Ground-state bootstrap of two coupled Kerr oscillators with one-photon driving

Bosonic modes a and b have, with no cut-off on the number of quanta,
  H = a†²a² − a†a + 0.5b†²b² − b†b + 2(b† + b) + 2(a†b + b†a).
Bound its lowest eigenvalue E₀ on both sides.

Bounds, including derived ones, are rounded outwards (lower ones down, upper ones up). Widths and growth factors come from the printed numbers, and keep two significant digits.

Means are taken in a ground state, averaged over complex conjugation, so they are real. The equations of motion are
  [a, H] = 2a†a² − a + 2b
  [b, H] = b†b² + 2a − b + 2
Stationarity, ⟨[O, H]⟩ = 0, gives
  O = a: 2⟨a†a²⟩ − ⟨a⟩ + 2⟨b⟩ = 0
  O = b: ⟨b†b²⟩ + 2⟨a⟩ − ⟨b⟩ + 2 = 0
  O = a²: 4⟨a†a³⟩ + 4⟨ab⟩ = 0
  O = a†b: −2⟨a†b†a²⟩ + ⟨b†²ab⟩ + 2⟨a†a⟩ − 2⟨b†b⟩ + 2⟨a⟩ = 0
  O = ab: 2⟨a†a²b⟩ + ⟨b†ab²⟩ + 2⟨a²⟩ − 2⟨ab⟩ + 2⟨b²⟩ + 2⟨a⟩ = 0
No operator lowers the ground energy, so ⟨O†[H, O]⟩ ≥ 0:
  O = a: −2⟨a†²a²⟩ + ⟨a†a⟩ − 2⟨b†a⟩ ≥ 0
  O = a†: 2⟨a†²a²⟩ + 3⟨a†a⟩ + 2⟨b†a⟩ − 1 ≥ 0
  O = b: −⟨b†²b²⟩ − 2⟨b†a⟩ + ⟨b†b⟩ − 2⟨b⟩ ≥ 0
  O = b†: ⟨b†²b²⟩ + 2⟨b†a⟩ + ⟨b†b⟩ + 2⟨b⟩ − 1 ≥ 0
  O = a†a: −2⟨b†a⟩ ≥ 0
  O = a†b: 2⟨a†²b†a²b⟩ − ⟨a†b†²ab²⟩ − 2⟨a†b†a²⟩ + 4⟨a†b†ab⟩ + 2⟨b†²ab⟩ − ⟨b†²b²⟩ − 2⟨a†ab⟩ − 2⟨b†a⟩ − 2⟨b⟩ ≥ 0

For a short certificate, H equals −15.3 + v†Gv, where the positive pivots of G's Gaussian elimination show that it is a sum of squares:
  v = (b†b, a†a, b, a, b†, a†, 1), G = [0.5, 0, −0.3841, −0.1872, 0.3841, 0.1872, −1.908; 0, 1, 0.27, 0.5538, −0.27, −0.5538, −2.179; −0.3841, 0.27, 1.8417, 1.652, 0, 0.0021, 2.078; −0.1872, 0.5538, 1.652, 1.8717, −0.0021, 0, 0.063; 0.3841, −0.27, 0, −0.0021, 0.4743, 0.348, −0.4621; 0.1872, −0.5538, 0.0021, 0, 0.348, 0.4863, 0.4908; −1.908, −2.179, 2.078, 0.063, −0.4621, 0.4908, 14.3394], pivots ≈ 0.50, 1.0, 1.5, 0.24, 0.0050, 0.0048, 0.060
So E₀ ≥ −15.3.

By themselves, squares O†O with O above degree 2 add nothing, since their leading terms can't cancel. They count in the rows that impose both ⟨O†O⟩ ≥ 0 and ⟨O†[H, O]⟩ ≥ 0. The table has the least and greatest ⟨H⟩ that the constraints allow, for all O up to a degree, from exactly checked semidefinite duals. The width between them is relative to 1.54, the best upper bound's gain over the best coherent state, whose energy is about −13.465.

constraints | free moments | lower | upper | width | seconds
squares only | 37 | −15.0115 | none | — | 0.03
both, degree 2 | 51 | −15.0113 | −12.51 | 1.6 | 0.1
both, degree 3 | 120 | −15.0061922 | −15.0031 | 0.0020 | 1
both, degree 4 | 228 | −15.00618506 | −15.00618464 | 2.7×10⁻⁷ | 21

A trial state with 30 oscillator states a mode gives E₀ ≤ −15.00618505. With constraints left out at degree 3, each bound's distance from the opposite end of the best interval, [−15.00618506, −15.00618505], grows by the factor in brackets:

restriction | lower | upper
O above degree 2 only annihilates | −15.0096 (×480) | −13.26 (×570)
O above degree 2 has at most one creation operator | −15.0074 (×170) | −14.73 (×90)
no O above degree 2 mixes modes | −15.00665 (×65) | −14.84 (×54)
⟨O†[H, O]⟩ ≥ 0 only to degree 2, stationarity kept | −15.00644 (×36) | −14.85 (×51)
⟨O†O⟩ only to degree 2 | −15.0085 (×320) | −14.973 (×11)

With ⟨H⟩ at most the trial state's energy, the constraints bound other means, beside uncertified values.

mean of | certified at degree 3 | an optimum with squares only
a†a | [2.15764, 2.15766] | 2.16
b†b | [3.80736, 3.80738] | 3.81
a†²a² | [3.43142, 3.43150] | 3.43
a† + a | [2.73621, 2.73624] | 2.73
a†² + a² | [2.84401, 2.84405] | 2.83
a†b + b†a | [−5.57005, −5.57000] | −5.57
a†b† + ab | [−4.60117, −4.60110] | −4.59
a†b†ab | [7.71661, 7.71669] | 7.72

The best coherent state, rounded to a = 1.4 and b = −1.9, gives E₀ ≤ −13.452. The ratio ⟨a†²a²⟩/⟨a†a⟩² is in [0.7370, 0.7371], so the number distribution is narrower than Poisson's. The variance of a + a† is in [0.6722, 0.6726], below the vacuum's 1. The covariance of a†a and b†b is negative, in [−0.49843, −0.49822].